A lower bound from overlapping impurity models for a nine-site piece of the triangular lattice in the Hubbard model

The sites, with one orbital each, lie on a triangular grid:

 1   2
   3   4   5
 6   7   8
   9

The 15 nearest-neighbour bonds are 1–2–3–4–5, 6–7–8, 1–3, 2–4, 3–6, 3–7, 4–7, 4–8, 5–8, 6–9 and 7–9. The Hamiltonian is H = −t Σ hᵢⱼ + U Σ nᵢ↑nᵢ↓, where hᵢⱼ = Σσ (c†ᵢσ cⱼσ + h.c.) hops along a bond. Here t = −1 and U = 3, so energies are in units of |t|.

We bound E₀, the lowest energy of this finite lattice model with seven electrons, by writing H as small impurity models plus free electrons.

Bounds are rounded outwards (lower ones down, upper ones up). Gaps and their percentages come from the printed numbers.

The one-electron levels are −2 (twice), −1.349, −0.618 (twice), −0.396, 1.618 (twice) and 3.745, so seven free electrons leave an open shell, with one in the two orbitals at −0.618. The best determinant found gives −7.545 and a Lanczos vector of spin 1/2 over 10,584 determinants gives E₀ ≤ −8.256. The difference, 0.711, serves as the correlation energy.

Let P be the spin-summed density matrix of free electrons at a temperature τ. For τ = 2, the best of seven tried for single sites, the chemical potential is −1.14 and the occupations, each rounded from its full value, are 1.21 (×2), 1.05, 0.87 (×2), 0.82, 0.40 (×2) and 0.16. In P, site i is tied to just one other orbital, its bath fᵢ ∝ Σ Pᵢⱼcⱼ over j ≠ i. Since 3n↑n↓ = 1.5(n − 1)² + 1.5(n − 1), we take from H, for each site, the two-orbital piece 1.5(nᵢ − 1)² − vΣσ(c†ᵢσfᵢσ + h.c.) + a(nᵢ − 1) + b(Σσ f†ᵢσfᵢσ − 1), with fᵢ normalized. What remains has no interaction, and the lowest energies of all the parts add up to a lower bound, although the fᵢ overlap. A piece's lowest energy is taken over all electron numbers. Below, fᵢ is row i of 100P, rounded and without its smallest entries, for the first of the equivalent sites; v, a and b are tuned; and the slack is the piece's mean in the symmetry-averaged trial state less its bound.

sites | fᵢ ∝ | v | a | b | energy ≥ | slack
1, 5, 9 | −20c₂ − 20c₃ + 3c₄ + 2c₆ + 2c₇ | 0.51 | 1.39 | 0.31 | −0.6516 | 0.117
2, 6, 8 | −20c₁ − 20c₄ − 19c₃ + 3c₇ + 2c₅ + 2c₆ + 2c₈ | 0.67 | 1.25 | 0.46 | −0.8633 | 0.126
3, 4, 7 | −20c₁ − 20c₆ − 19c₂ − 18c₄ − 18c₇ + 3c₈ + 3c₉ + 2c₅ | 0.84 | 1.11 | 0.65 | −1.1180 | 0.101

The 9 pieces add up to at least −7.8987. H's one-body matrix less theirs has eigenvalues e = −2.2376 (twice), −1.8300, −1.5733, −1.5703 (twice), −1.5209 (twice) and −1.4493, and the remainder is Σ e(n − 1) over those orbitals, plus (U/2)(7 − 9) = −3. With 7 electrons Σ e(n − 1) is at least 1.326, so E₀ ≥ −3 + 1.326 − 7.8987 = −9.5727. The 9 pieces' slacks add up to 1.032, which is 78% of the 1.3167 between this and the upper bound.

With P unrounded, τ sets how far the baths reach. A piece can also be a bond with its baths (orthogonalized to it and each other), any one-body terms and tuned shares of U. Each bound is found and verified in about 0.09 s for sites and 0.5 s for bonds, and gaps are shares of the correlation energy.

τ | neighbours' share of Σ Pᵢⱼ², i ≠ j | E₀ ≥ from 9 sites | gap | E₀ ≥ from 15 bonds | gap
0.1 | 69% | −10.122 | 262% | −9.317 | 149%
0.2 | 72% | −10.067 | 255% | −9.257 | 141%
0.3 | 76% | −9.966 | 241% | −9.186 | 131%
0.5 | 84% | −9.779 | 214% | −9.126 | 122%
0.7 | 89% | −9.656 | 197% | −9.137 | 124%
1 | 93% | −9.575 | 186% | −9.196 | 132%
2 | 98% | −9.525 | 178% | −9.246 | 139%

At τ = 0.5, the 28 connected triples with their baths (up to six orbitals, 48 s) give E₀ ≥ −8.728, a gap of 66%. Without baths, the bounds and gaps are −11.316 (430%) for sites, −10.874 (368%) for bonds, −10.164 (268%) for triples and −9.618 (192%) for connected sets of four. At best, −8.728 ≤ E₀ ≤ −8.256. At other U, the best of those temperatures give:

U | best determinant | E₀ ≤ | τ | E₀ ≥ from sites | gap | τ | E₀ ≥ from bonds | gap
0.5 | −10.6032 | −10.6321 | 0.1 | −10.9071 | 952% | 0.1 | −10.7840 | 526%
1 | −9.904 | −10.021 | 2 | −10.589 | 485% | 0.2 | −10.355 | 285%
2 | −8.575 | −9.011 | 2 | −9.971 | 220% | 0.5 | −9.671 | 151%
4 | −6.904 | −7.733 | 2 | −9.235 | 181% | 0.7 | −8.735 | 121%
8 | −5.815 | −6.624 | 1 | −8.682 | 254% | 1 | −7.936 | 162%